Is NCS⁻ linear or bent?

Let ρ be the departure of the N–C–S angle of NCS⁻ from 180°, in radians, and model the bend as motion in a whole plane with radius ρ. In cm⁻¹,

H = −3.99∇² + V, V = 13300ρ² − 413ρ⁴ + 251ρ⁶.

V was fitted to CCSD(T)/def2-TZVPPD energies along a relaxed scan, cut at ρ = 0.6 to suit the fit (rms error under 0.5 cm⁻¹), and K = 3.99 comes from the mass-weighted length of that path's inner part; the rounded numbers define H. Its levels E(n, ℓ) have n radial nodes and angular momentum ℓ. Bound γ = 1 − 4[E(0,1) − E(0,0)]/[E(1,0) − E(0,0)], which is −1 for a harmonic linear molecule and +1 for a rigidly bent one. All claims are about this model, not about experiment.

Bounds, including derived ones, are rounded outwards (lower ones down, upper ones up). Slacks come from the printed numbers.

V is lowest at 180°, with harmonic quantum 2√(3.99·13300) = 460.7. Put t = ρ². The uncertainty relation in sector ℓ is ⟨−∇²⟩⟨t⟩ ≥ (ℓ + 1)², so a line under V(t) gives a bound. V exceeds its tangent at t = b by (−413 + 502b + 251t)(t − b)², which is nonnegative only for b ≥ 0.822. For ℓ = 0, b = 0.823 gives −0.10 + 2√(3.99·13130.231), so E(0,0) ≥ 457.6. For ℓ = 1, b = 0.823 gives −0.10 + 4√(3.99·13130.231), so E(0,1) ≥ 915.4. For ℓ = 2, b = 0.83 gives −2.52 + 6√(3.99·13133.162), so E(0,2) ≥ 1370.9.

From above, the radial function ρ^p exp(−kt) has ⟨tʲ⟩ = (p + 1)…(p + j)/(2k)ʲ and kinetic energy 2Kk(1 + ℓ²/p), or 2Kk at ℓ = 0. For ℓ = 0, p = 0 and k = 28.8 give kinetic energy 229.82400 and ⟨V⟩ = 230.90278 − 0.24896 + 0.00788, so E(0,0) ≤ 460.4857. For ℓ = 1, p = 1 and k = 28.8 give kinetic energy 459.64800 and ⟨V⟩ = 461.80556 − 0.74689 + 0.03152, so E(0,1) ≤ 920.7382. For ℓ = 2, p = 2 and k = 28.8 give kinetic energy 689.47200 and ⟨V⟩ = 692.70833 − 1.49378 + 0.07881, so E(0,2) ≤ 1380.7654.

Barta's bound, the least local energy Hψ/ψ of a nodeless radial function, can follow the shape of V. The function exp(−27.73009t)(1 + 0.387t)^(−2.9) has local energy

(460.484 + 356.483t + 64.0711t² + 85.2155t³ + 132.419t⁴ + 37.592t⁵)/(1 + 0.387t)²,

which dips to 460.48414 at t = 0 and 460.48416 at t = 0.027. The table gives its minimum, checked by Sturm's theorem, and each bound's slack, which is its distance to the opposite bound in the last row of the final table, relative to the zero-point energy 460.5.

ℓ | Barta's function | bound | slack | slack of the tangent | slack from above
0 | exp(−27.73009t)(1 + 0.387t)^(−2.9) | 460.4841 | 0.00026% | 0.63% | 9.3×10⁻⁵%
1 | ρ exp(−27.6707t)(1 + 0.367t)^(−3.2) | 920.7326 | 0.0011% | 1.2% | 8.9×10⁻⁵%
2 | ρ² exp(−27.97552t)(1 + 0.479t)^(−1.8) | 1380.750 | 0.0033% | 2.1% | 6.5×10⁻⁵%

E(1,0) has a node, so Barta's bound does not reach it. Write V = −404.924 + 13498.77ρ² + (239.6 + 251ρ²)(ρ² − 1.3)², and replace the square of R = ρ² − 1.3 by RPR ≤ R², where P projects on N states of the oscillator in front (and likewise for ρR, with ρ times those states), as Bazley and Fox do. That lowers every level and leaves a finite matrix. With Ritz values from above, in N + 2 states:

N | E(0,0) | E(0,1) | E(0,2) | E(1,0) | γ | time
1 | [460.424, 460.486] | [920.61, 920.74] | [1380.59, 1380.77] | [994, 1381] | [−2.5, −0.9] | 10 ms
2 | [460.48527, 460.48528] | [920.73779, 920.73780] | [1380.7651, 1380.7652] | [1380.31, 1380.55] | [−1.00148, −1.00095] | 10 ms
3 | [460.48527, 460.48528] | [920.73779, 920.73780] | [1380.7651, 1380.7652] | [1380.5401, 1380.5402] | [−1.00098, −1.00097] | 10 ms

So in this model NCS⁻ is close to the linear limit. E(1,0) − E(0,2), which is zero for an oscillator, lies in [−0.22510, −0.22490].

Gaps and ratios use the printed bounds unless stated. Intermediate decimals and uncertified values are each rounded from full precision. The verdict uses the row N = 3.